4-state Potts model on the cubic lattice of linked octahedra, with J₁, J₂ and J₃

The infinite cubic lattice of linked octahedra consists of the integer points (x, y, z) with exactly two coordinates divisible by 3, with metric R² = x² + y² + z². Each site has one of 4 colours s, and H = Σ J δ(sᵢ, sⱼ), counting each pair once, with couplings labelled by symmetry class.

class | R² | example | pairs per site
1 | 1 | (1,0,0) to (2,0,0) | 1/2
2 | 2 | (1,0,0) to (0,1,0) | 2
3 | 4 | (−1,0,0) to (1,0,0) | 1/2

Bound the ground-state energy per site, E₀, for (J₁, J₂, J₃) = (−20, 8, 7), (−3, 1, 2) and (2, 1, 2).

With spatial averages P = ⟨δ(sᵢ, sⱼ)⟩, the energy per site is E = (1/2)J₁P₁ + 2J₂P₂ + (1/2)J₃P₃. An inequality that holds in every state of a small cluster can be averaged over all the cluster's symmetry images. That makes it a linear constraint on these moments in any configuration, periodic or not. Below, a, b, c, … are the values on a cluster's sites, in order, and brackets give the classes of their pairs. Each step adds a constraint that the last optimum violates, and minimizes E again. The steps were picked from a wider search, with the final certificate known.

For (−20, 8, 7), E = −10P₁ + 16P₂ + (7/2)P₃. Term by term, E ≥ −10 at the moments (P₁, P₂, P₃) = (1, 0, 0).
On the 5-site cluster a (0,−1,0), b (−1,0,0), c (1,0,0), d (0,1,0), e (0,0,1) [ab, ac, ae, bd, be, cd, ce, de in class 2; ad, bc in 3], unit weights give ⟨Σ N²⟩ = 5 + 16P₂ + 4P₃ ≥ 4+1+1+1, or L₁ = −1 + 8P₂ + 2P₃ ≥ 0. Here N is the total weight of the sites of one colour, and 4 integers with a given sum have the least Σ N² when as equal as possible. It was −1 at the last optimum; now linear programming gives E ≥ −33/4 at (1, 0, 1/2).
On the regular octahedron a (0,0,−1), b (0,−1,0), c (−1,0,0), d (1,0,0), e (0,1,0), f (0,0,1) [ab, ac, ad, ae, bc, bd, bf, ce, cf, de, df, ef in 2; af, be, cd in 3], unit weights give ⟨Σ N²⟩ = 6 + 24P₂ + 6P₃ ≥ 4+4+1+1, or L₂ = −2 + 12P₂ + 3P₃ ≥ 0. It was −1/2; now E ≥ −23/3 at (1, 0, 2/3).
The certificate is E + 23/3 = (7/6)L₂ + 10(1 − P₁) + 2P₂, in which no term is negative. From above, a search of periodic cells suggests colour 1 at (0,0,1), (0,0,2); colour 2 at (0,0,−1), (0,0,4); colour 3 at (−1,0,0), (1,0,0), (2,0,0), (1,0,3); otherwise colour 4, with periods (3,3,0), (3,0,3), (0,3,3) (12-site cell). Per cell 6 of 6, 0 of 24 and 4 of 6 pairs are alike, which matches the optimum, so E₀ = −23/3.
Relative to the ordering energy (a uniformly random configuration’s energy minus this one’s), 19/8 + 23/3 = 241/24, the gap went 23%, 5.8%, 0, and dropping one constraint reopens it to 5.8% (L₂). For general couplings the multipliers are J₃/6 on L₂, −J₁/2 on (1 − P₁) and 2J₂ − 2J₃ on P₂. Varying J₃ alone, the proof holds for 0 ≤ J₃ ≤ 8. Above 8 the structure is beaten by colour 1 at (0,0,1), (0,0,2); colour 2 at (0,−1,0), (0,1,3); colour 3 at (0,0,−1), (1,0,0), (2,0,0), (0,0,4); otherwise colour 4, with periods (3,3,0), (3,0,3), (0,3,3) (12-site cell), with moments (1, 1/6, 0).

For (−3, 1, 2), E = −(3/2)P₁ + 2P₂ + P₃. With L₁ and L₂, E ≥ −7/6 at (1, 1/6, 0).
The certificate is E + 7/6 = (1/6)L₂ + (3/2)(1 − P₁) + (1/2)P₃. Take colour 1 at (0,0,1), (0,0,2); colour 2 at (0,−1,0), (0,1,3); colour 3 at (0,0,−1), (1,0,0), (2,0,0), (0,0,4); otherwise colour 4, with periods (3,3,0), (3,0,3), (0,3,3) (12-site cell). Per cell 6 of 6, 4 of 24 and 0 of 6 pairs are alike, which matches the optimum, so E₀ = −7/6.
Relative to the ordering energy, 3/8 + 7/6 = 37/24, dropping one constraint reopens the gap to 5.4% (L₂). As P₂ = 1/6 + (1/12)L₂ − (1/4)P₃, any configuration within ε of E₀ has 1/6 − (1/2)ε ≤ P₂ ≤ 1/6 + (1/2)ε.

For (2, 1, 2), E = P₁ + 2P₂ + P₃. With L₁ and L₂, E ≥ 1/3 at (0, 1/6, 0).
The certificate is E − 1/3 = (1/6)L₂ + P₁ + (1/2)P₃. Take colour 1 at (0,1,0); colour 2 at (0,0,2); colour 3 at (2,0,0), (0,2,0); otherwise colour 4, with periods (3,0,0), (0,3,0), (0,0,3) (6-site cell). Per cell 0 of 3, 2 of 12 and 0 of 3 pairs are alike, which matches the optimum, so E₀ = 1/3.
Relative to the ordering energy, 1 − 1/3 = 2/3, dropping one constraint reopens the gap to 13% (L₂). In this structure (0,0,1) and its periodic copies can each change at no cost, and no two share a term, so the residual entropy is at least (1/6) ln 2 per site.

The searches whose results were kept took 0.2 s.